Magnetization curves of an Ising model on the hyperoctagon lattice, with J₁, J₂, J₃ and J₄

The infinite hyperoctagon lattice has sites (1,0,−1), (0,0,0), (−1,1,0), (0,−1,1), repeated with periods (2,2,2), (2,−2,2) and (−2,2,2), with metric R² = x² + y² + z². Each site has a spin σ = ±1, and H = Σ J σᵢσⱼ, counting each pair once, with couplings labelled by symmetry class.

class | R² | example | pairs per site
1 | 2 | (0,0,0) to (−1,1,0) | 3/2
2 | 6 | (2,1,−1) to (0,0,0) | 3
3 | 10 | (0,0,0) to (3,1,0) | 3
4 | 12 | (0,0,0) to (−2,2,2) | 3

Bound the least energy per site E₀ at each magnetization M from 0 to 1, for (J₁, J₂, J₃, J₄) = (−10, 9, −6, 3), (20, 2, 3, 2) and (5, 2, 2, −1).

With spatial averages M = ⟨σ⟩ and C = ⟨σᵢσⱼ⟩, the energy per site is E = (3/2)J₁C₁ + 3J₂C₂ + 3J₃C₃ + 3J₄C₄. An inequality that holds in every state of a small cluster can be averaged over all the cluster's symmetry images. That makes it a linear constraint on these moments in any configuration, periodic or not. Below, a, b, c, … are the values on a cluster's sites, in order, and brackets give the classes of their pairs. Coexisting domains of two structures attain the chord between their points (M, E). Kanamori's method proves a chord to be E₀ by writing E minus the chord as a sum of nonnegative terms.

For (−10, 9, −6, 3), E = −15C₁ + 27C₂ − 18C₃ + 9C₄. A search of periodic cells suggests these structures, with moments (M, C₁, C₂, C₃, C₄):
I: σ = −1 only where x ≡ 0, 3 mod 4 (8-site cell); (0, 1/3, −1/3, 1/3, −1); E = −29
II: σ = −1 only where z ≡ 0 mod 3 (12-site cell); (1/3, 1/9, −1/3, 5/9, −1/3); E = −71/3
III: σ = +1 everywhere; (1, 1, 1, 1, 1); E = 3

On the pair a (0,0,0), b (−2,2,2) [in class 4], L₁ = ⟨(1−a)(1−b)⟩ = 1 − 2M + C₄ ≥ 0.
On the triangle a (1,0,−1), b (0,0,0), c (3,1,0) [ab in class 1; ac in 2; bc in 3], ⟨(a−b+c)²⟩ = 3 − 2C₁ + 2C₂ − 2C₃ ≥ 1, as the sum is odd, so L₂ = 1 − C₁ + C₂ − C₃ ≥ 0.
On (1,0,−1), (−1,1,0), (0,−1,1) [all pairs in class 2], (a+b+c)² ≥ 1 gives L₃ = 1 + 3C₂ ≥ 0.
On the tetrahedron a (0,3,1), b (0,0,0), c (3,1,0), d (2,1,3) [ab, bc, cd in 3; da in 4], one of a = b, b = c, c = d, d ≠ a must fail. Their failure rates obey 3(1 − C₃)/2 + (1 + C₄)/2 ≥ 1, or L₄ = 2 − 3C₃ + C₄ ≥ 0.
Chord I–II is exact, as E − (16M − 29) = 8L₁ + 15L₂ + 4L₃ + L₄ ≥ 0.
On (2,1,−1), (0,0,0) [in class 2], L₅ = ⟨(1−a)(1−b)⟩ = 1 − 2M + C₂ ≥ 0.
Chord II–III is exact, as E − (40M − 37) = 8L₁ + 15L₂ + L₄ + 12L₅ ≥ 0.

So in a field, with energy E − hM, M = 0 for 0 < h < 16, M = 1/3 for 16 < h < 40 and M = 1 for h > 40. A linear program at fixed M also bounds E₀, starting from the range that the one-site moment leaves each term alone (Fréchet's inequalities). The table gives its bound at the M of I and II as larger clusters are admitted, and the worst gap there, relative to the 29 by which I beats a random arrangement with the same M, which has E = 0.

M | 0 | 1/3 | gap
each term alone (Fréchet) | −69 | −45 | 138%
plus L on ≤ 3 sites | −31 | −25 | 6.9%
plus L on ≤ 4 sites | −29 | −71/3 | 0

For (20, 2, 3, 2), E = 30C₁ + 6C₂ + 9C₃ + 6C₄. The candidates are:
IV: σ = −1 only where 2x + y ≡ 0, 1 mod 4 (8-site cell); (0, −1, 1, −1, −1); E = −39
V: σ = −1 only where 3x + 2z ≡ 0, 3, 4, 7 mod 12 (24-site cell); (1/3, −1/3, 1/3, −1/3, −1/3); E = −13
VI: σ = −1 only where 3x + 2z ≡ 0, 3 mod 12 (24-site cell); (2/3, 1/3, 1/3, 1/3, 1/3); E = 17
III: M = 1, E = 51

On (0,0,0), (3,1,0) [in class 3], L₆ = ⟨(1−a)(1−b)⟩ = 1 − 2M + C₃ ≥ 0.
On (0,0,0), (−1,1,0) [in class 1], L₇ = ⟨(1−a)(1−b)⟩ = 1 − 2M + C₁ ≥ 0.
On the tetrahedron a (1,−1,−2), b (2,2,−2), c (0,0,0), d (3,1,0) [ac, bd in 2; ab, cd in 3; ad, bc in 4], ⟨(a+b+c+d−1)²⟩ = 5 − 8M + 4C₂ + 4C₃ + 4C₄ ≥ 1, so L₈ = 1 − 2M + C₂ + C₃ + C₄ ≥ 0.
Chord IV–V is exact, as E − (78M − 39) = 3L₆ + 30L₇ + 6L₈ ≥ 0.
On a (1,0,−1), b (−2,1,−1), c (0,0,0), d (−1,1,0), e (0,−1,1), f (−1,2,1) [ac, bd, cd, ce, df in 1; ad, ae, bc, bf, cf, de in 2; ab, ef in 3; af, be in 4], ⟨(a+b+c+d+e+f−3)²⟩ = 15 − 36M + 10C₁ + 12C₂ + 4C₃ + 4C₄ ≥ 1, so L₉ = 7 − 18M + 5C₁ + 6C₂ + 2C₃ + 2C₄ ≥ 0.
Chord V–VI is exact, as E − (90M − 43) = 4L₁ + 7L₆ + 25L₇ + L₉ ≥ 0.
Chord VI–III is exact, as E − (102M − 51) = 6L₁ + 6L₅ + 9L₆ + 30L₇ ≥ 0.
So M = 0 for 0 < h < 78, M = 1/3 for 78 < h < 90, M = 2/3 for 90 < h < 102 and M = 1 for h > 102. At M = 0 the linear program's bound, with Fréchet's inequalities always kept, drops from −39 to −43 without L₈. No other single L matters there.

For (5, 2, 2, −1), E = (15/2)C₁ + 6C₂ + 6C₃ − 3C₄. The candidates are:
VII: σ = −1 only where x ≡ 0 mod 2 (4-site cell); (0, −1/3, −1/3, −1/3, 1); E = −19/2
VIII: σ = −1 only where x − z ≡ 0 mod 4 (4-site cell); (1/2, 0, 0, 0, 1); E = −3
III: M = 1, E = 33/2

On (0,0,0), (−1,1,0), (1,−1,2) [ab in 1; ac in 2; bc in 4], (a−b+c)² ≥ 1 gives L₁₀ = 1 − C₁ + C₂ − C₄ ≥ 0.
On the tetrahedron a (1,0,−1), b (2,1,−1), c (0,0,0), d (−1,1,0) [ab, ac, cd in 1; ad, bc in 2; bd in 3], ⟨(a+b+c+d−1)²⟩ = 5 − 8M + 6C₁ + 4C₂ + 2C₃ ≥ 1, so L₁₁ = 2 − 4M + 3C₁ + 2C₂ + C₃ ≥ 0.
On a (0,0,0), b (3,1,0), c (3,−2,1), d (0,−1,1), e (1,0,3), add these lines, whose means follow the arrows:
  −(a + b + c + d) → −4M
  ad → C₁
  2bc + ab + ae + cd → 5C₃
  −2ce → −2C₄
  bd − be → 0, in a further class 5, with R² = 14
Over 2⁵ states the least sum is −4, so L₁₂ = 4 − 4M + C₁ + 5C₃ − 2C₄ ≥ 0.
Chord VII–VIII is exact, as E − (13M − 19/2) = (7/8)L₁₀ + (41/16)L₁₁ + (11/16)L₁₂ + (3/4)(1 − C₄) ≥ 0.
Chord VIII–III is exact, as E − (39M − 45/2) = 6L₅ + 6L₆ + (15/2)L₇ + 3(1 − C₄) ≥ 0.
So M = 0 for 0 < h < 13, M = 1/2 for 13 < h < 39 and M = 1 for h > 39. At M = 0 the linear program's bound drops from −19/2 to −137/10 without L₁₁ and −117/10 without L₁₂. No other single L matters there.

The searches whose results were kept took 0.04 s, with candidate clusters and inequalities already listed.